Bounding an observable with 2-RDM conditions: 7 electrons in 7 orbitals of the radical [CH2]C(=C)C with its C1–C2–C3–H7 dihedral at 125°

The radical C₄H₇ (SMILES [CH2]C(=C)C, with its heavy atoms numbered from the left), turned about its C2–C3 bond so that the dihedral C1–C2–C3–H7 is 125° (from 180°). Bond lengths in Å: C1–C2 1.38; C3–H7, C3–H8 1.07. We keep 7 electrons in 7 atom-centred combinations of ROHF/6-31G* orbitals of the doublet, and freeze the other 24. They are 1 = sp(C3→H7), 2 = s(H7), 3 = sp(C3→H8), 4 = s(H8), 5 = p(C1), 6 = p(C2), 7 = p(C3).

H = Σ h_pq E_pq + ½ Σ (pq|rs)(E_pq E_rs − δ_qr E_ps), where E_pq = a_p†a_q + b_p†b_q, and a and b annihilate up and down electrons. Our bounds are for this finite model, defined by these rounded integrals, with h_pq = h_qp, (pq|rs) = (qp|rs) = (rs|pq) and all others zero. Repulsion integrals under 4 were replaced by their mean field. All energies are in millihartree.
h11 = −2984, h22 = −2232, h33 = −2994, h44 = −2251, h55 = −1630, h66 = −2033, h77 = −2690, h12 = −411, h13 = −93, h14 = −57, h15 = −2, h16 = 71, h17 = −3, h23 = −64, h24 = −46, h25 = −5, h26 = −26, h34 = −410, h35 = 10, h36 = −69, h37 = 7, h45 = −8, h46 = 24, h47 = −2, h56 = −134, h57 = −2, h67 = −71
(11|11) = 819, (11|22) = 506, (11|33) = 648, (11|44) = 373, (11|55) = 197, (11|66) = 312, (11|77) = 576, (22|22) = 819, (22|33) = 374, (22|44) = 255, (22|55) = 156, (22|66) = 228, (22|77) = 366, (33|33) = 819, (33|44) = 506, (33|55) = 205, (33|66) = 312, (33|77) = 576, (44|44) = 820, (44|55) = 178, (44|66) = 229, (44|77) = 367, (55|55) = 584, (55|66) = 332, (55|77) = 212, (66|66) = 639, (66|77) = 316, (77|77) = 547
(12|12) = 14, (13|13) = 62, (14|14) = 8, (17|17) = 62, (23|23) = 8, (27|27) = 5, (34|34) = 14, (37|37) = 62, (47|47) = 5, (56|56) = 7
(11|12) = 5, (11|13) = 18, (11|14) = 27, (11|16) = 15, (11|23) = 6, (11|24) = −6, (11|34) = −24, (11|36) = −4, (11|56) = −5, (11|57) = 5, (11|67) = −5, (22|12) = 23, (22|13) = 16, (22|14) = 17, (22|16) = 8, (22|23) = −27, (22|24) = −7, (22|34) = −9, (33|12) = −24, (33|13) = 18, (33|14) = 6, (33|16) = 4, (33|23) = 27, (33|24) = −6, (33|34) = 4, (33|36) = −14, (33|56) = −4, (33|57) = 5, (33|67) = −5, (44|12) = −9, (44|13) = 15, (44|14) = −28, (44|23) = 17, (44|24) = −7, (44|34) = 23, (44|36) = −7, (55|13) = −13, (55|23) = 5, (55|37) = −7, (55|56) = −9, (55|57) = 4, (66|12) = −6, (66|13) = −31, (66|14) = 8, (66|23) = 9, (66|34) = −6, (66|56) = −14, (66|67) = −4, (77|12) = −9, (77|13) = 6, (77|14) = 13, (77|16) = 4, (77|23) = 13, (77|34) = −9, (77|36) = −4, (77|56) = −4, (77|57) = 4
(12|13) = 5, (12|23) = −4, (13|14) = −7, (13|23) = −7, (13|34) = 5, (14|34) = −4, (17|27) = 4, (17|37) = 29, (37|47) = 4

We want two-sided bounds on A = E53, the bond order between sp(C3→H8) and p(C1), in the lowest doublet. Which conditions matter for it? The variational 2-RDM (two-electron reduced density matrix) lower bound, or bootstrap, is a semidefinite program. Its unknowns are the one- and two-body moments (expectation values), and it minimizes ⟨H⟩ under conditions that the true state meets. The moments that it finds, the minimizer, need not be those of any state. They can be taken real, and averaged over spin rotations. For an open shell, averaging over rotations makes the program smaller but the bound weaker. We start with the sum rules ⟨N⟩ = 7, ⟨E_pq N⟩ = 7⟨E_pq⟩ and ⟨S²⟩ = ¾, and with ⟨O†O⟩ ≥ 0 for every O that removes two electrons (the P condition), adds two (Q) or moves one (G). To bound A, we minimize ⟨A⟩ or ⟨−A⟩ instead, with the ceiling ⟨H⟩ ≤ −11423.42, which is just above the energy of the trial state. At each step we try further conditions, going on to larger ones, up to a limit, if none gains much. We shortlist them by their results, and from that list keep the cheapest that narrows the range at least nine tenths as much as the best. Tables also give the gain in the energy bound.

For orbital 1, say, α1 = a1†a1, β1 = b1†b1, α1′ = 1 − α1, n1 = E11, m1 = 2 − n1, q1 = n1 − 1, and S1 is its spin. A configuration lists the number of electrons in each orbital. We compare with a trial state, here the lowest doublet eigenvector, at −11423.427. Its main configurations, with their weights rounded down, are 1111111 21.4%, 1120111 9.7%, 2011111 9.6%, 0211111 5.7%, 1102111 5.6%, 1111201 5.1%. Numbers are computed in floating point unless they are called proved. Proved bounds are rounded outwards. Unproved energies and gains can be off by 1 in their last digit, as we round them so that they add up. Working uses the printed numbers, an expectation value given without working uses the unrounded moments, and a 0 may be a small number rounded.

The trial state has ⟨A⟩ = −0.0107. Adding λA to H, made Hermitian, would change its energy by λ⟨A⟩ − ½χλ² to second order, with χ = 0.621 per hartree. So actual states with a small extra energy g can shift ⟨A⟩ by about √(2χg). P, Q and G bound the energy by −11434.222, which is g = 10.802 below the ceiling, and that suggests a range of ±0.1158. Diagonalizing H + λA for all λ shows that actual doublet states within that g shift it by −0.1159 and +0.1161 at most.

Step 1. The range is −0.1340 to 0.1083, a width of 0.2423. We always look at the end that is further from the trial state's value. Here that is the lower end, the minimizer of ⟨A⟩. We show a few of the moments, rounded, in units of 10⁻⁴. We mostly pick ones that differ a lot from the trial state's, or that A or a test below depends on.
moment | meaning | trial state | minimizer
S1·S2 | spin correlation of sp(C3→H7) and s(H7) | −4249 | −4336
S1·S7 | spin correlation of sp(C3→H7) and p(C3) | 274 | 409
S3·S5 | spin correlation of sp(C3→H8) and p(C1) | 73 | −67
S6·S7 | spin correlation of p(C2) and p(C3) | −1092 | −1363
E53 | an electron from sp(C3→H8) to p(C1) | −107 | −1340
E76 | an electron from p(C2) to p(C3) | 3043 | 3424
E54q3 | an electron from s(H8) to p(C1), times excess electrons in sp(C3→H8) | −63 | 535
Against the trial state, the minimizer changes the terms of H that move no electrons by −9.79. Among the others, it saves most on moving an electron from p(C2) to p(C3) (−6.43), then an electron from sp(C3→H7) to p(C2) (−3.68), then an electron from sp(C3→H8) to p(C2) (−2.80).

In the first two steps we search separately for broken equations ⟨[H, E_pq]⟩ = 0, and may reserve a numbered test for one of them, even if other kinds of test promise more. To find the other numbered tests, we scan thousands of simple inequalities at the minimizer, and pick a few that it breaks, favouring short ones with a large estimated gain.

(1) An eigenstate's energy doesn't change to first order when s(H8) is rotated into p(C1), so ⟨[H, E54]⟩ = 0. We write out the commutator's largest terms, with the moments as plain numbers, and add the others last.
⟨[H, E54]⟩ = ⟨−649 E54 + 431 E53 + 642 E54m4 + 406 E54n5 − 24 E65 − 301 E54q3 − 156 E64 + …⟩ = −649(−0.0999) + 431(−0.134) + 642(−0.057) + 406(−0.0685) − 24(0.8205) − 301(0.0535) − 156(0.0959) + 22.8 ≈ −85.28, which is impossible.

Erdahl's T1 condition is ⟨O†O + OO†⟩ ≥ 0 for any sum O of products of three annihilators. The three-body terms cancel.
(2) This tests the amplitude for moving an electron from s(H7) to p(C2) with the T1 operators u = a1a2b7, v = a1a6b7 and w = b1a2a7, writing (u,v) for ⟨u†v + vu†⟩.
(u,u) = ⟨α1α2β7 + α1′α2′β7′⟩ = ⟨1 − α1 − α2 − β7 + α1α2 + α1β7 + α2β7⟩ = 10000 − 5524 − 4484 − 5027 + 64 + 2615 + 2410 = 54
(v,v) = ⟨α1α6β7 + α1′α6′β7′⟩ = ⟨1 − α1 − α6 − β7 + α1α6 + α1β7 + α6β7⟩ = 10000 − 5524 − 4824 − 5027 + 2558 + 2615 + 2750 = 2548
(w,w) = ⟨β1α2α7 + β1′α2′α7′⟩ = ⟨1 − β1 − α2 − α7 + β1α2 + β1α7 + α2α7⟩ = 10000 − 5524 − 4484 − 5027 + 2955 + 2615 + 2124 = 2659
(u,v) = ⟨−a6†a2 + a6†a2α1 + a6†a2β7⟩ = −58 + 397 + 27 = 366
(u,w) = ⟨−a1†b7†b1a7⟩ = 273
(v,w) = 0
For O = 13u − 2v − w, (O,O) = 169(54) + 4(2548) + 2659 − 52(366) − 26(273) + 4(0) = −4153, which is impossible. The trial state gives 1286.

T2 is like T1, but for products of a creator followed by two annihilators.
(3) This tests the amplitude for moving an electron from s(H7) to p(C2) with the T2 operators u = b1†a1a2, v = b1†a1a6 and w = b7†a2a7.
(u,u) = ⟨α1β1′α2 + α1′β1α2′⟩ = ⟨β1 − α1β1 + α1α2 − β1α2⟩ = 5524 − 2584 + 64 − 2955 = 49
(v,v) = ⟨α1β1′α6 + α1′β1α6′⟩ = ⟨β1 − α1β1 + α1α6 − β1α6⟩ = 5524 − 2584 + 2558 − 2720 = 2778
(w,w) = ⟨α2α7β7′ + α2′α7′β7⟩ = ⟨β7 + α2α7 − α2β7 − α7β7⟩ = 5027 + 2124 − 2410 − 457 = 4284
(u,v) = ⟨a6†a2α1 − a6†a2β1⟩ = 397 − 29 = 368
(u,w) = ⟨a1†b7†b1a7⟩ = −273
(v,w) = 0
For O = 20u − 3v + w, (O,O) = 400(49) + 9(2778) + 4284 − 120(368) + 40(−273) − 6(0) = −6194, which is impossible. The trial state gives 5834.

Braces limit O to some orbitals. Three sets in braces give the orbitals for each of O's three factors. Doublet or quartet limits O to that spin. The Brillouin conditions are ⟨[H, E_pq]⟩ = 0, which holds in any eigenstate.
A condition's cost is its number of Lagrange multipliers: one for an equation or inequality, and r(r + 1)/2 for each spin block with r rows, which makes 3724 for P, Q and G.
To search for good orbitals for a type of condition, we estimate the gains of many choices for the end that we look at, solve with up to three of the most promising, and list the best for that end. Other candidates may just take the orbitals of a numbered test. In all we solve with 16 conditions, and list 8.
condition | cost | energy gain | least ⟨A⟩ | greatest ⟨A⟩ | width
(3) alone | 1 | 0.313 | −0.1318 | 0.1071 | 0.2389
(1) alone | 1 | 0.000 | −0.0672 | 0.0408 | 0.1080
T1 on {1}{7}{2,6} | 13 | 0.557 | −0.1308 | 0.1052 | 0.2360
Brillouin conditions | 21 | 0.000 | −0.0528 | 0.0294 | 0.0822
quartet T1 on {1,3,5,6,7} | 55 | 0.298 | −0.1329 | 0.1071 | 0.2400
quartet T2 on {3,4,7}†{3,4}{4,5,6,7} | 231 | 0.578 | −0.1305 | 0.1040 | 0.2345
T1 on {7}{2,4,6}{1,3,4,7} | 246 | 3.880 | −0.1137 | 0.0862 | 0.1999
T2 on {5,6,7} | 423 | 0.128 | −0.1330 | 0.1074 | 0.2404
The Brillouin conditions close 0% of the energy gap, but 66% of the range. We keep the Brillouin conditions.

Step 2. We look at the lower end, the minimizer of ⟨A⟩.
moment | meaning | trial state | minimizer
S1·S2 | spin correlation of sp(C3→H7) and s(H7) | −4249 | −4352
S5·S7 | spin correlation of p(C1) and p(C3) | 910 | 1173
S6·S7 | spin correlation of p(C2) and p(C3) | −1092 | −1582
E53 | an electron from sp(C3→H8) to p(C1) | −107 | −528
E76 | an electron from p(C2) to p(C3) | 3043 | 3440

(4) This tests the amplitude for moving an electron from s(H7) to p(C2) with the T2 operators u = b2†a1a2, v = b2†a1a6 and w = b7†a1a7.
(u,u) = ⟨α1α2β2′ + α1′α2′β2⟩ = ⟨β2 + α1α2 − α1β2 − α2β2⟩ = 4491 + 59 − 2960 − 1517 = 73
(v,v) = ⟨α1β2′α6 + α1′β2α6′⟩ = ⟨β2 − α1β2 + α1α6 − β2α6⟩ = 4491 − 2960 + 2509 − 2075 = 1965
(w,w) = ⟨α1α7β7′ + α1′α7′β7⟩ = ⟨β7 + α1α7 − α1β7 − α7β7⟩ = 5030 + 2893 − 2614 − 458 = 4851
(u,v) = ⟨a6†a2α1 − a6†a2β2⟩ = 375 − (−1) = 376
(u,w) = ⟨−a2†b7†b2a7⟩ = −289
(v,w) = ⟨−a6†b7†b2a7⟩ = −85
For O = 20u − 4v + w, (O,O) = 400(73) + 16(1965) + 4851 − 160(376) + 40(−289) − 8(−85) = −5549, which is impossible. The trial state gives 5803.

The stability condition is ⟨[O†, [H, O]]⟩ ≥ 0 for every combination O of the E_pq, which keeps N and S and so can't lower the energy.
We solve with 11 conditions, and list 6.
condition | cost | energy gain | least ⟨A⟩ | greatest ⟨A⟩ | width
T2 on {2,7}†{1}{2,6,7} | 99 | 0.618 | −0.0520 | 0.0286 | 0.0806
T1 on {3,4,6}{3,5,7}{4,5,6} | 583 | 1.441 | −0.0455 | 0.0228 | 0.0683
T2 on {1,4,5,6,7}†{4}{3,5,6} | 585 | 0.452 | −0.0511 | 0.0281 | 0.0792
quartet T1 | 630 | 1.660 | −0.0467 | 0.0235 | 0.0702
quartet T2 on {1,3,4,5,6,7}†{3,5,6}{4,5,6} | 666 | 0.560 | −0.0491 | 0.0258 | 0.0749
stability condition | 1225 | 0.000 | −0.0528 | 0.0294 | 0.0822
We keep T1 on {3,4,6}{3,5,7}{4,5,6}.

Step 3. We look at the lower end, the minimizer of ⟨A⟩.
moment | meaning | trial state | minimizer
S1·S7 | spin correlation of sp(C3→H7) and p(C3) | 274 | 384
S3·S5 | spin correlation of sp(C3→H8) and p(C1) | 73 | −52
S6·S7 | spin correlation of p(C2) and p(C3) | −1092 | −1428
E53 | an electron from sp(C3→H8) to p(C1) | −107 | −455
E76 | an electron from p(C2) to p(C3) | 3043 | 3350

(5) This tests the amplitude for moving an electron from s(H7) to p(C2) with the T2 operators u = a7†a1a2, v = a7†a1a6 and w = b7†b1a2.
(u,u) = ⟨α1α2α7′ + α1′α2′α7⟩ = ⟨α7 + α1α2 − α1α7 − α2α7⟩ = 5019 + 60 − 2874 − 2139 = 66
(v,v) = ⟨α1α6α7′ + α1′α6′α7⟩ = ⟨α7 + α1α6 − α1α7 − α6α7⟩ = 5019 + 2518 − 2874 − 1783 = 2880
(w,w) = ⟨β1α2β7′ + β1′α2′β7⟩ = ⟨β7 + β1α2 − β1β7 − α2β7⟩ = 5019 + 2961 − 2874 − 2394 = 2712
(u,v) = ⟨a6†a2α1 − a6†a2α7⟩ = 375 − (−29) = 404
(u,w) = ⟨a1†b7†b1a7⟩ = −256
(v,w) = 0
For O = 14u − 2v + w, (O,O) = 196(66) + 4(2880) + 2712 − 56(404) + 28(−256) − 4(0) = −2624, which is impossible. The trial state gives 1607.

T2′ extends T2 by letting each of its two squares add its own single annihilators, on any of the same orbitals, to O. We can ask that a few orbitals have a positive reduced density matrix, with only the electron numbers and spins that the other orbitals can complete. Its higher moments are new unknowns, shared with any other condition on those orbitals.
We solve with 24 conditions, and list 10. From a long list like this one we also drop some at random, but never the best of all for that end.
condition | cost | energy gain | least ⟨A⟩ | greatest ⟨A⟩ | width
T2 on {7}†{1}{2,6} | 13 | 0.123 | −0.0453 | 0.0226 | 0.0679
quartet T2 on {1,2,6,7} | 300 | 0.320 | −0.0446 | 0.0222 | 0.0668
doublet T2 on {1,2,3,6,7}†{1,3}{2,6} | 820 | 1.054 | −0.0436 | 0.0210 | 0.0646
T1 on {1,2,3,6,7} | 875 | 2.626 | −0.0416 | 0.0192 | 0.0608
density matrix of {1,2,4,7} | 943 | 1.298 | −0.0433 | 0.0206 | 0.0639
density matrices of {1,2,3,7} and {1,2,4,7} | 1886 | 1.477 | −0.0428 | 0.0202 | 0.0630
T2′ on {1,2,5,6}†{1,5,7}{2,5,7} | 2511 | 0.737 | −0.0437 | 0.0217 | 0.0654
T1 on {1,2,3,4,6,7} | 2695 | 4.877 | −0.0364 | 0.0138 | 0.0502
quartet T2 on {1,2,3,4,5,6} | 4095 | 1.316 | −0.0416 | 0.0193 | 0.0609
T2 on {1,2,3,4,6,7}†{1,3,7}{2,6,7} | 6429 | 2.846 | −0.0402 | 0.0179 | 0.0581
We keep T1 on {1,2,3,4,6,7}.

Step 4. We look at the lower end, the minimizer of ⟨A⟩.
moment | meaning | trial state | minimizer
S1·S5 | spin correlation of sp(C3→H7) and p(C1) | 83 | 163
S3·S5 | spin correlation of sp(C3→H8) and p(C1) | 73 | −15
S6·S7 | spin correlation of p(C2) and p(C3) | −1092 | −1329
E53 | an electron from sp(C3→H8) to p(C1) | −107 | −364
E76 | an electron from p(C2) to p(C3) | 3043 | 3259

(6) This tests the amplitude for moving an electron from sp(C3→H7) to p(C1) with the T1 operators u = a1a2b5, v = a2a5b5 and w = b1a2a5.
(u,u) = ⟨α1α2β5 + α1′α2′β5′⟩ = ⟨1 − α1 − α2 − β5 + α1α2 + α1β5 + α2β5⟩ = 61
(v,v) = ⟨α2α5β5 + α2′α5′β5′⟩ = ⟨1 − α2 − α5 − β5 + α2α5 + α2β5 + α5β5⟩ = 1385
(w,w) = ⟨β1α2α5 + β1′α2′α5′⟩ = ⟨1 − β1 − α2 − α5 + β1α2 + β1α5 + α2α5⟩ = 2767
(u,v) = ⟨a5†a1 − a5†a1α2 − a5†a1β5⟩ = 311
(u,w) = ⟨−a1†b5†b1a5⟩ = 109
(v,w) = ⟨−b5†b1 + b5†b1α2 + b5†b1α5⟩ = 52
For O = 19u − 4v − w, (O,O) = 361(61) + 16(1385) + 2767 − 152(311) − 38(109) + 8(52) = −4050, which is impossible. The trial state gives 6080.

We solve with 22 conditions, and list 10.
condition | cost | energy gain | least ⟨A⟩ | greatest ⟨A⟩ | width
(6) alone | 1 | 0.015 | −0.0361 | 0.0138 | 0.0499
T1 on {1,2,5} | 37 | 0.139 | −0.0358 | 0.0135 | 0.0493
doublet T2 on {1,2,6,7}†{1,5}{2,5} | 406 | 0.075 | −0.0360 | 0.0136 | 0.0496
quartet T1 | 630 | 0.217 | −0.0354 | 0.0125 | 0.0479
T1 on {1,3,5,6,7} | 875 | 0.693 | −0.0343 | 0.0123 | 0.0466
T1 on {1,3,4,5,6,7} | 2695 | 1.018 | −0.0310 | 0.0087 | 0.0397
T2′ on {3,4,5,6} | 2928 | 0.004 | −0.0352 | 0.0130 | 0.0482
T2′ on {3,4,5,6,7}†{3,6,7}{4,6,7} | 3705 | 0.061 | −0.0354 | 0.0129 | 0.0483
all of T1 | 6958 | 2.057 | −0.0262 | 0.0042 | 0.0304
quartet T2 on {2,3,4,5,6,7}†{1,3,4,5,6,7}{2,3,4,5,6,7} | 8001 | 1.053 | −0.0315 | 0.0089 | 0.0404
We keep all of T1.

Step 5. We look at the lower end, the minimizer of ⟨A⟩.
moment | meaning | trial state | minimizer
S3·S5 | spin correlation of sp(C3→H8) and p(C1) | 73 | 8
S4·S5 | spin correlation of s(H8) and p(C1) | −131 | −76
E31 | an electron from sp(C3→H7) to sp(C3→H8) | −66 | −48
E53 | an electron from sp(C3→H8) to p(C1) | −107 | −262
E76 | an electron from p(C2) to p(C3) | 3043 | 3140

We solve with 7 conditions, and list 5.
condition | cost | energy gain | least ⟨A⟩ | greatest ⟨A⟩ | width
quartet T2 on {1,2,3,5,6,7}†{1,3,4,6}{2,3,4,6} | 1830 | 0.003 | −0.0262 | 0.0041 | 0.0303
density matrices of {1,2,3,4} and {1,2,6,7} | 1886 | 0.254 | −0.0254 | 0.0034 | 0.0288
T1 on {1,2,3,4,5,6} | 2695 | 0.000 | −0.0262 | 0.0042 | 0.0304
T2′ on {1,2,3,4,6}†{1,2,3,4}{1,2,3,4} | 4560 | 0.023 | −0.0262 | 0.0041 | 0.0303
T2′ on {2,3,4,5,6,7}†{2,3,4,7}{1,2,3,4,7} | 14391 | 1.056 | −0.0225 | 0.0002 | 0.0227
We keep T2′ on {2,3,4,5,6,7}†{2,3,4,7}{1,2,3,4,7}.

For comparison, we add whole conditions to P, Q and G in place of ours.
condition | cost | energy gap | width | width with the Brillouin conditions too
all of T1 | 6958 | 2.420 | 0.1117 | 0.0304
all of T2′ | 74781 | 0.156 | 0.0285 | 0.0062

For the member of the multiplet with Sz = S, which S₊ annihilates, instead of the average over rotations, P, Q and G alone would cost 10675 and leave an energy gap of 4.628.

For the conditions that we kept, the Lagrange multipliers write A and −A as constants plus terms with nonnegative expectation values (sum-of-squares certificates, too long to print). Rounding them and the trial state, checking in exact arithmetic and rounding the result outwards proves −0.0226 ≤ ⟨A⟩ ≤ 0.0003.